Free energy of a mixed-spin Heisenberg cluster on a Möbius ladder of 3 rungs

Quantum spins a, c, e of size 3/2 and b, d, f of size 1/2 have H = ΣJ S·S′ = a·b + a·d + a·f + b·c + b·e + c·d + c·f + d·e + e·f. With ħ and Boltzmann's constant 1, bound F = −T ln Z at T = 2.

Bounds are rounded outwards (lower ones down, upper ones up), and the gaps between them come from the printed numbers.

There are 4³ × 2³ = 512 states. With X = S(S + 1) = 15/4 and 3/4, the means mₙ of Hⁿ over them are m₁ = 0, m₂ = ΣJ²XX′/3 = (9×(3/4)×(15/4))/3 = 135/16 and, with no triangles, m₃ = −ΣJ³XX′/6 = −(9×(3/4)×(15/4))/6 = −135/32. Exact integer traces give the next ones as 60885/256, −94095/256, 42022395/4096, −241312365/8192.

Adding angular momenta, b·(a + c + e) ≥ −11/4, d·(a + c + e) ≥ −11/4 and f·(a + c + e) ≥ −11/4, so H ≥ −33/4. Parallel spins give the ceiling 27/4.

Z/512 is the mean over the spectrum of φ(x) = exp(−(1/2)x), whose derivatives alternate in sign. A Gauss, Radau or Lobatto rule replaces the spectrum by a few weighted nodes with the same first K moments. It fixes none, one or both of those two ends as nodes, and the others are the roots of an orthogonal polynomial. By Hermite's remainder it overestimates Z if it has a node at −33/4, and otherwise underestimates it.
K = 2: Radau gives (15/136) φ(−33/4) + (121/136) φ(45/44) ≈ 6.824 + 0.534, so F ≥ −16.469.
   Radau gives (27/32) φ(−5/4) + (5/32) φ(27/4) ≈ 1.5763 + 0.0053, so F ≤ −13.393.
K = 3: Lobatto gives (27/452) φ(−33/4) + 0.8449 φ(−5/28) + (37/388) φ(27/4) ≈ 3.696 + 0.924 + 0.003, so F ≥ −15.539.
   Gauss, from the roots of 16x² + 8x − 135, gives 0.45713 φ((−1 − 2√34)/4) + 0.5429 φ((−1 + 2√34)/4) ≈ 2.2254 + 0.1432, so F ≤ −14.201.
K = 4: Radau, from the roots of 148x² − 355x − 810, gives 0.035987 φ(−33/4) + 0.6454 φ(−1.430) + 0.3186 φ(3.828) ≈ 2.226 + 1.319 + 0.047, so F ≥ −15.035.
   Radau, from the roots of 8x² + 30x − 35, gives 0.2295 φ((−15 − √505)/8) + 0.7094 φ((−15 + √505)/8) + (65/1064) φ(27/4) ≈ 2.387 + 0.445 + 0.002, so F ≤ −14.560.
K = 5: Lobatto, from the roots of 1572x² + 1205x − 7715, gives 0.02531 φ(−33/4) + 0.4074 φ(−2.632) + 0.5217 φ(1.865) + 0.04563 φ(27/4) ≈ 1.566 + 1.519 + 0.205 + 0.002, so F ≥ −14.860.
   Gauss, from the roots of 624x³ + 808x² − 17185x − 4185, gives 0.12314 φ(−5.8251) + 0.6916 φ(−0.2413) + 0.1853 φ(4.771) ≈ 2.266 + 0.780 + 0.017, so F ≤ −14.715.
K = 6: Radau, from the roots of x³ − 3.0561x² − 17.104x + 17.106, gives 0.02110 φ(−33/4) + 0.2778 φ(−3.416) + 0.5956 φ(0.8983) + 0.10552 φ(5.5740) ≈ 1.305 + 1.533 + 0.380 + 0.007, so F ≥ −14.819.
   Radau, from the roots of x³ + 5.9108x² − 10.230x − 26.902, gives 0.06362 φ(−6.832) + 0.5081 φ(−1.577) + 0.3893 φ(2.498) + 0.03899 φ(27/4) ≈ 1.937 + 1.118 + 0.112 + 0.001, so F ≤ −14.782.

Twenty traces took 0.1 s. Gaps are relative to −T ln 512 − F, which is 2.33 at the last row's midpoint, and K = 11 is skipped.
K | F ≥ | F ≤ | gap
6 | −14.819 | −14.782 | 1.6%
7 | −14.8064 | −14.7981 | 0.36%
8 | −14.8038 | −14.8020 | 0.077%
9 | −14.80304 | −14.80273 | 0.013%
10 | −14.802962 | −14.802918 | 0.0019%
12 | −14.80294259 | −14.80294189 | 3.0×10⁻⁵%
For the lower bound at K = 6, the bond-by-bond floor −45/4 gives −14.883.

The susceptibility has χT = tr M²e^(−H/T)/Z, with M = ΣSᶻ. The same rules bound that trace, on the spectrum weighted by M², and it is divided by the opposite bound on Z. The mean of M² over all states is ΣX/3 = 9/2, that of M²H is (2/9)ΣJXX′ = 45/8, and higher powers of H give 1665/32, 16785/128, 812385/512, 8189325/2048. With K = 12:
T | F ≥ | F ≤ | χT ≥ | χT ≤
8 | −50.447 | −50.446 | 3.903 | 3.904
4 | −26.066 | −26.065 | 3.503 | 3.504
2 | −14.803 | −14.802 | 3.180 | 3.181
1 | −10.597 | −10.596 | 3.418 | 3.421
1/2 | −9.27 | −9.25 | 3.79 | 3.94